Two spinless fermions on a ring with a lattice of two wells

Two spinless fermions (ħ = m = 1) move in the continuum on a ring of circumference 16, with −8 ≤ x ≤ 8, in the potential v(x) = −cos(πx/4). They have the softened dipolar repulsion w(r) = 0.5/(r² + 1)^(3/2) along the chord r = (16/π)|sin(πΔx/16)|. E is the lowest level without flux. What does a flux Φ of half a quantum do?

Bounds, including those on w and one-particle levels, are rounded outwards (lower ones down, upper ones up). Tabulated gaps come from the printed numbers.

The lowest one-particle levels are:
Φ | orbital | free wavenumber | energy to first order in v | certified at least
0 | 1 | 0 | 0 + 0 | −0.62785
0 | 2, 3 | ±(1/8)π | 0.07711 + 0 ± 0.50000 | −0.62757, 0.06572
0 | 4, 5 | ±(1/4)π | 0.30843 + 0 ± 0 | 0.07380, 0.61684
½ | 1, 2 | ±(1/16)π | 0.01928 + 0 ± 0 | −0.62771, −0.62771
½ | 3, 4 | ±(3/16)π | 0.17349 + 0 ± 0 | 0.06969, 0.06969
Dropping w gives E ≥ −0.62785 − 0.62757 = −1.25542, and w ≥ w(16/π) ≥ 0.003 raises that to −1.25242.

A preliminary trial state gives E ≤ −1.25. Bazley's inequality w ≥ P[P(w + c)⁻¹P]⁻¹P − c holds for any projection P and shift c > 0. If P keeps the orbital products with energy under the cutoff −1.25 + c, all others stay at or above −1.25, and a finite matrix gives the bound. For the orbitals (1,2) alone, ⟨w⟩ ≈ 0.129 − 0.125 ≈ 0.004 would become 1/1.984 − 0.5 ≈ 0.004 at c = 0.5. The cutoff −0.75 keeps one state and gives −1.252. The final trial state's main configurations in the first eight orbitals have these uncertified weights.
orbitals | energy | in that matrix's lowest state | in the final trial state
(1,2) | −0.62785 − 0.62757 = −1.25542 | 1.0000 | 1.0000
all others | – | under 0.0005 | under 0.0005

Rayleigh–Ritz gives upper bounds, and gaps are relative to w's effect, 0.00392.
c | cutoff | states | lower | upper | gap | time
0.5 | −0.75 | 1 | −1.2514989 | −1.2514976 | 0.033% | 20 ms
1 | −0.25 | 5 | −1.2514985 | −1.2514976 | 0.023% | 20 ms
2 | 0.75 | 16 | −1.2514984 | −1.2514979 | 0.013% | 20 ms
So −1.2514984 ≤ E ≤ −1.2514979. Even without w, the enclosures of the orbital energies would leave a gap of 3.6×10⁻⁷. The trial state has ⟨w⟩ ≈ 0.00391 and largest natural occupations 1.000, 1.000, under 0.001, under 0.001.

The same method encloses the other state.
state | bound without w | main orbitals and weight | lower | upper | minus E
lowest level at Φ = ½ | −1.25542 | degenerate | −1.2514987 | −1.2514981 | [−0.0000008, 0.0000003]
These enclosures do not resolve the ground state's shift.

Other repulsions give:
w | ground state at Φ = 0 | at Φ = ½ | shift
0.05/(r² + 1)^(3/2) | [−1.25503, −1.25502] | [−1.25503, −1.25502] | [−0.00001, 0.00001]
0.125/(r² + 1)^(3/2) | [−1.25444, −1.25443] | [−1.25444, −1.25443] | [−0.00001, 0.00001]
0.25/(r² + 1)^(3/2) | [−1.25346, −1.25345] | [−1.25346, −1.25345] | [−0.00001, 0.00001]
0.75/(r² + 1)^(3/2) | [−1.24955, −1.24954] | [−1.24955, −1.24954] | [−0.00001, 0.00001]